Bosons with pair hopping on the Kekulé honeycomb lattice at filling 1

Each site of the infinite Kekulé honeycomb lattice (disjoint hexagons, joined by link bonds) holds any number of bosons, n = b†b. A site has 2 hexagon bonds and 1 link bond.
H = −Σ_hexagon K_ij − ¼ Σ_link K_ij + Σ u_i, with K_ij = b_i†b_j + (1/8)b_i†²b_j² + h.c. and u = ¾n(n − 1).
Bound e, the lowest energy per site at mean density ⟨n⟩ = 1.

Bounds and percentage ranges are rounded outwards (lower ends down, upper ends up). Gaps and other percentages come from the printed numbers.

Anderson's bound writes H as a sum of overlapping cluster Hamiltonians h, each at least its lowest level. A chemical potential handles the density: replacing u by v = u + 1.4n shifts e by 1.4. Each h conserves N = Σ n, so small N can be diagonalized (levels at or near the minimum are rounded down, to certified floors). For the tail of large N, h is bounded by a sum of one-site floors, since K_ij ≤ κ_i + κ_j with κ = (7/8)n + (1/8)n².
A hexagon bond has h = −K₁₂ + (4/9)(v₁ + v₂). On |1, 1⟩, |2, 0⟩ (symmetrized) it is [56/45, −2; −2, 299/180]. For N = 0…4 the lowest levels are 0, −0.378, −0.5581, −0.532, −0.299. For whole n the floor is (5/24)n² − (211/360)n ≥ 0.6n − 101/60 on each end, so h ≥ 0.6N − 101/30, which is at least −0.3667 from N = 5 on.
A link bond has 1/4 times the h of a hexagon bond.
So e ≥ −1.4 − 0.5581 + 1/2 × (−0.1396) ≥ −2.028.

Trial states bound e from above. The best Gutzwiller product of one-site states that was found has probabilities P(0), P(1), … ≈ 0.318, 0.429, 0.197, 0.048, 0.007, 0.001, <0.001, … with |⟨b⟩| = 0.99. From its unrounded amplitudes, on-site energy 0.5912 and hopping −2.427 give e ≤ −1.835. Products of clusters of 2 sites, holding 1/2 of the hexagon bonds, give −1.843. Those of 4 sites, holding 2/3 of the hexagon bonds and 1/6 of the link bonds, give −1.848.

In the table, a cluster's bonds first have equal weights within a class, each with its share of its ends. Then each u, n and bond gets its own weight. The chemical potential is optimized for every entry. Sectors up to the listed N are certified one by one, on symmetric states, which hold the lowest level by Perron–Frobenius. A star is all the bonds at one site. A double star is a bond and every bond that touches it. Gaps from the reweighted bounds to −1.848 are relative to T = 2.41, the size of the hopping energy in the cluster product.
clusters | sites | N ≤ | states in the largest sector | e ≥ (equal) | e ≥ (reweighted) | gap | seconds
bonds | 2, 2 | 24 | 13 | −2.028 | −2.028 | 7.5% | 0.2
stars | 4 | 21 | 1078 | −1.932 | −1.930 | 3.4% | 1
double stars | 6, 6 | 18 | 16852 | −1.912 | −1.904 | 2.3% | 10
hexagons | 6, 6 | 15 | 2586 | −1.909 | −1.906 | 2.4% | 1

Once averaged over the lattice's symmetries, a state has the same ⟨n⟩, ⟨u⟩ and ⟨K⟩ throughout each class, and reweighting exploits that. The optimum of the equally weighted double stars has these uncertified averages (leaving out a cluster whose bonds' best weights are nearly 0, where any missing share lies):
part | averages | its best share of the class's u or K
α: 2 sites of degree 3 | ⟨n⟩ = 1.00, ⟨u⟩ = 0.506 | 0.75
β: 2 sites of degree 1 | ⟨n⟩ = 1.01, ⟨u⟩ = 0.491 | 0.21
γ: 2 sites of degree 1 | ⟨n⟩ = 0.99, ⟨u⟩ = 0.458 | 0.04
1 hexagon bond α–α | ⟨K⟩ = 2.13 | 0.47
2 hexagon bonds α–β | ⟨K⟩ = 2.15 | 0.53
2 link bonds α–γ | ⟨K⟩ = 2.10 | 0.99
After reweighting, ⟨u⟩ = 0.499 on sites, ⟨K⟩ = 2.14 on hexagon bonds and ⟨K⟩ = 2.10 on link bonds. Leaving the weights of n, of u or of the bonds unoptimized gives −1.907, −1.910 or −1.910. With all weights free, also making equivalent sites agree on every P(n) up to n = 4 gives −1.903. Thus −1.903 ≤ e ≤ −1.848, and the Gutzwiller bound is too high by 0.53% to 2.9% of T.

With the hopping scaled by s, using reweighted hexagons:
s | e ≥ | Gutzwiller e ≤ | its largest |⟨b⟩|
1/4 | −0.224 | −0.154 | 0.86
1/2 | −0.738 | −0.661 | 0.96
3/4 | −1.312 | −1.236 | 0.98
5/4 | −2.510 | −2.447 | 1.00
As e is concave in s, the true hopping energy at s = 1 is at least (−2.51 + 1.848)/0.25 = −2.648 and at most (−1.848 + 0.738)/0.5 = −2.22.